Chiral 6-state clock chain, with J₁, J₂ and D₂

An infinite chain has angles φ that are multiples of 60°. The energy is the sum over i of w = J₁·2cos(φᵢ − φᵢ₋₁) + J₂·2cos(φᵢ − φᵢ₋₂) + D₂·2cos(φᵢ − φᵢ₋₂ − 60°). Bound the least energy per site, E₀, over all sequences, for (J₁, J₂, D₂) = (3, 6, 1), (2, 1, −1) and (2, −1, 1).

Only the turns φᵢ − φᵢ₋₁ matter. Write each as a digit, in units of 60°. A sequence is a walk v → v′ on 6 states, the last symbol, and w(x) is the cost of appending x. For any function u, u(v′) − u(v) telescopes, so E₀ ≥ min [w + u(v′) − u(v)] over all steps. Any cycle's mean cost is an upper bound, and the best u reaches the minimum mean cycle.

For (3, 6, 1), no step is cheaper than appending 3 to 0, so E₀ ≥ −6 − 12 − 1 = −19. Let fₖ(v) = min [w + fₖ₋₁(v′)], with f₀ = 0, be the least cost of k steps from v.

v | w(0) | w(1) | w(2) | w(3) | w(4) | w(5) | f₁ | f₂ | f₃ | f₄
0 | 19 | 11 | −8 | −19 | −11 | 8 | −19 | −26 | −45 | −52
1 | 14 | −2 | −16 | −14 | 2 | 16 | −16 | −27 | −42 | −53
2 | 1 | −10 | −11 | −1 | 10 | 11 | −11 | −26 | −37 | −52
3 | −7 | −5 | 2 | 7 | 5 | −2 | −7 | −26 | −33 | −52
4 | −2 | 8 | 10 | 2 | −8 | −10 | −10 | −26 | −36 | −52
5 | 11 | 16 | 5 | −11 | −16 | −5 | −16 | −26 | −42 | −52

Cutting the walk into free pieces of k steps gives E₀ ≥ min fₖ/k = −19, −27/2, −15, −53/4. Karp's algorithm finds the cycle (03), which gives E₀ ≤ −13, leaving gaps of 19%, 1.6%, 6.3%, 0.78%. Gaps are relative to the full range of the energy per site, from the minimum to the maximum mean cycle, 32. Take u = min [fₖ + 13k] over k = 0 to 4. Then no excess Δ = w + u(v′) − u(v) + 13 is negative:

v | u | Δ(0) | Δ(1) | Δ(2) | Δ(3) | Δ(4) | Δ(5)
0 | −6 | 32 | 27 | 11 | 0 | 8 | 24
1 | −3 | 24 | 11 | 0 | 2 | 18 | 29
2 | 0 | 8 | 0 | 2 | 12 | 23 | 21
3 | 0 | 0 | 5 | 15 | 20 | 18 | 8
4 | 0 | 5 | 18 | 23 | 15 | 5 | 0
5 | −3 | 21 | 29 | 21 | 5 | 0 | 8

Δ vanishes along 3 → 0 → 3, which repeats (03), so E₀ = −2J₂ − D₂ = −13. The only other such cycles, (12) and (45), share no state with it or each other, so there is no residual entropy. Now vary J₂ alone. As E₀ is concave, certificates at the crossings and limits (not shown) prove the whole table.

a ground state | E₀ | range
(3) | 2J₂ − 5 | J₂ ≤ −1/2
(23) | (2J₂ − 11)/2 | −1/2 ≤ J₂ ≤ 1/4
(2) | −5 − J₂ | 1/4 ≤ J₂ ≤ 4
(03) | −1 − 2J₂ | J₂ ≥ 4

For (2, 1, −1), no step is cheaper than appending 3 to 5, so E₀ ≥ −4 − 1 − 1 = −6.

v | w(0) | w(1) | w(2) | w(3) | w(4) | w(5) | f₁ | f₂ | f₃ | f₄
0 | 5 | 1 | −4 | −5 | −1 | 4 | −5 | −8 | −13 | −17
1 | 3 | 0 | −3 | −3 | 0 | 3 | −3 | −6 | −11 | −15
2 | 2 | 1 | −1 | −2 | −1 | 1 | −2 | −6 | −10 | −14
3 | 3 | 3 | 0 | −3 | −3 | 0 | −3 | −8 | −12 | −16
4 | 5 | 4 | −1 | −5 | −4 | 1 | −5 | −9 | −13 | −17
5 | 6 | 3 | −3 | −6 | −3 | 3 | −6 | −9 | −14 | −18

So E₀ ≥ min fₖ/k = −6, −9/2, −14/3, −9/2. Karp's algorithm finds the cycle (4), which gives E₀ ≤ −4, leaving gaps of 22%, 5.6%, 7.4%, 5.6%. Gaps are relative to the full range, 9. Take u = min [fₖ + 4k] over k = 0 to 4. Then no excess Δ = w + u(v′) − u(v) + 4 is negative:

v | u | Δ(0) | Δ(1) | Δ(2) | Δ(3) | Δ(4) | Δ(5)
0 | −1 | 9 | 6 | 1 | 0 | 3 | 7
1 | 0 | 6 | 4 | 1 | 1 | 3 | 5
2 | 0 | 5 | 5 | 3 | 2 | 2 | 3
3 | 0 | 6 | 7 | 4 | 1 | 0 | 2
4 | −1 | 9 | 9 | 4 | 0 | 0 | 4
5 | −2 | 11 | 9 | 3 | 0 | 2 | 7

Δ vanishes along 4 → 4, which repeats (4), so E₀ = D₂ − J₁ − J₂ = −4. Other cycles, such as (34), have no excess either. In all, 3 steps on 2 states lie on such cycles. The largest eigenvalue of their adjacency matrix is the root 1.6180 of x² − x − 1, whose logarithm, 0.481, is the residual entropy per site. Now vary D₂ alone.

a ground state | E₀ | range
(34) | 2D₂ − 2 | D₂ ≤ −1
(4) | D₂ − 3 | −1 ≤ D₂ ≤ 0
(2) | −3 − 2D₂ | D₂ ≥ 0

For (2, −1, 1), no step is cheaper than appending 3 to 2, so E₀ ≥ −4 − 1 − 1 = −6.

v | w(0) | w(1) | w(2) | w(3) | w(4) | w(5) | f₁ | f₂ | f₃ | f₄
0 | 3 | 3 | 0 | −3 | −3 | 0 | −3 | −8 | −13 | −18
1 | 5 | 4 | −1 | −5 | −4 | 1 | −5 | −10 | −15 | −20
2 | 6 | 3 | −3 | −6 | −3 | 3 | −6 | −11 | −16 | −21
3 | 5 | 1 | −4 | −5 | −1 | 4 | −5 | −10 | −15 | −20
4 | 3 | 0 | −3 | −3 | 0 | 3 | −3 | −9 | −14 | −19
5 | 2 | 1 | −1 | −2 | −1 | 1 | −2 | −7 | −12 | −17

So E₀ ≥ min fₖ/k = −6, −11/2, −16/3, −21/4. Karp's algorithm finds the cycle (3), which gives E₀ ≤ −5, leaving gaps of 11%, 5.6%, 3.7%, 2.8%. Gaps are relative to the full range, 9. Take u = min [fₖ + 5k] over k = 0 to 4. Then no excess Δ = w + u(v′) − u(v) + 5 is negative:

v | u | Δ(0) | Δ(1) | Δ(2) | Δ(3) | Δ(4) | Δ(5)
0 | 0 | 8 | 8 | 4 | 2 | 2 | 5
1 | 0 | 10 | 9 | 3 | 0 | 1 | 6
2 | −1 | 12 | 9 | 2 | 0 | 3 | 9
3 | 0 | 10 | 6 | 0 | 0 | 4 | 9
4 | 0 | 8 | 5 | 1 | 2 | 5 | 8
5 | 0 | 7 | 6 | 3 | 3 | 4 | 6

Δ vanishes along 3 → 3, which repeats (3), so E₀ = 2J₂ + D₂ − 2J₁ = −5. Other cycles, such as (23), have no excess either. In all, 3 steps on 2 states lie on such cycles. The largest eigenvalue of their adjacency matrix is the root 1.6180 of x² − x − 1, whose logarithm, 0.481, is the residual entropy per site. Now vary J₂ alone.

a ground state | E₀ | range
(3) | 2J₂ − 3 | J₂ ≤ −1
(23) | J₂ − 4 | −1 ≤ J₂ ≤ 0
(2) | −4 − J₂ | 0 ≤ J₂ ≤ 3
(03) | −1 − 2J₂ | J₂ ≥ 3